Diffusion coefficient of an exclusion process with neighbour-dependent hopping

Each site of an infinite chain is empty (0) or holds a particle (1). Strings of adjacent sites change at these rates:
0100 ⇌ 0010: 10 both ways
0101 ⇌ 0011: 1 both ways
1100 ⇌ 1010: 1 both ways
1101 ⇌ 1011: 2 both ways
In equilibrium the sites are independent, and 0, 1 have probabilities 3/4, 1/4. Particles are conserved, so there is no gap: if nothing else is conserved, hydrodynamics predicts that a wave of small wave number k relaxes at the rate Dk². Bound the Green–Kubo coefficient D.

Bounds are rounded outwards (lower ones down, upper ones up). Percentages come from the printed bounds, and the one after “at least” is rounded down.

The density is 1/4, and the particle number's variance per site is χ = 3/16. By the Varadhan–Spohn formula, Dχ is the infimum of ΣPc(d + δG)². The sum is over the forward moves, of probability P, rate c and particle displacement d, and δG is the change in any weighted count G of local patterns. G = 0 gives Dχ ≤ (27/256)(10) + (9/256) + (9/256) + (3/256)(2) = 147/128, so D ≤ 49/8.

Upper bounds. Let N count a pattern, with * for any site. Scaling one count optimally removes b²/A, where b = ΣPc·d·δG and A = ΣPc·δG². For G = N(1*11) − N(11*1), the flux Pc, in units of 1/32768, splits by (d, δG) as (1, −1): 945, (1, 0): 31800, (1, 1): 4509, (1, 2): 378. The distinct gains from a pattern of up to 4 sites that contains no 0, alone or less its mirror image:
G | b | A | D ≤
N(1*11) | 135/2048 | 801/8192 | 5.888
N(1*11) − N(11*1) | 135/1024 | 0.2126 | 5.689

Lower bounds. Take other reversible rates a, of either sign, on the same moves, such that forward minus backward rates in a window equal h(window less its last site) − h(window less its first). Then ΣPa·δG = 0 for every G, and Cauchy–Schwarz gives Dχ ≥ (ΣPad)²/Σ(Pa²/c).
With each rule padded to 4 sites, take a = 4 for 0100→0010, 1 for 0101→0011, 1 for 1100→1010, −2 for 1101→1011. Then h = 4[*1*] − 3[*11] + 3[1*1] − 3[11*], where brackets test a pattern. So Dχ ≥ (15/32)²/(21/80), and D ≥ 125/28.
With each rule padded to 6 sites, take a = 22 for 001000→000100, 19 for 001001→000101, 19 for 101000→100100, 16 for 101001→100101, 4 for 001010→000110, 8 for 001011→000111, 1 for 101010→100110, 5 for 101011→100111, 4 for 011000→010100, 1 for 011001→010101, 8 for 111000→110100, 5 for 111001→110101, −7 for 011010→010110, −3 for 011011→010111, −3 for 111010→110110, 1 for 111011→110111. Then h = 22[**1**] − 3[**1*1] − 18[**11*] + 7[**111] + 3[*1**1] + 15[*1*1*] − 7[*1*11] − 18[*11**] + 7[*111*] + 3[1**1*] − 3[1*1**] − 7[11*1*] + 7[111**]. So Dχ ≥ (615/256)²/(127983/20480), and D ≥ 4.925.

Optimizing over all patterns, or all such rates, within a window:
sites | independent choices of a | D ≥ | D ≤ | seconds
2 | – | – | 6.125 | <0.01
3 | – | – | 6.125 | <0.01
4 | 2 | 4.470 | 5.689 | <0.01
5 | – | – | 5.553 | 0.01
6 | 4 | 4.928 | 5.484 | 0.03
7 | – | – | 5.452 | 0.1
8 | 10 | 5.214 | 5.437 | 0.7
10 | 32 | 5.317 | – | 1

So 5.317 ≤ D ≤ 5.437, a width of 2.2% of the upper bound. The uncorrelated estimate G = 0 is too high by at least 12%. With the same rates at other densities (a on 8 sites, G on 7):
density | bound from G = 0 | D ≥ | D ≤
1/28 | 9.370 | 9.336 | 9.346
1/10 | 8.300 | 8.073 | 8.137
1/2 | 3.500 | 2.297 | 2.516
3/4 | 2.125 | 1.667 | 1.707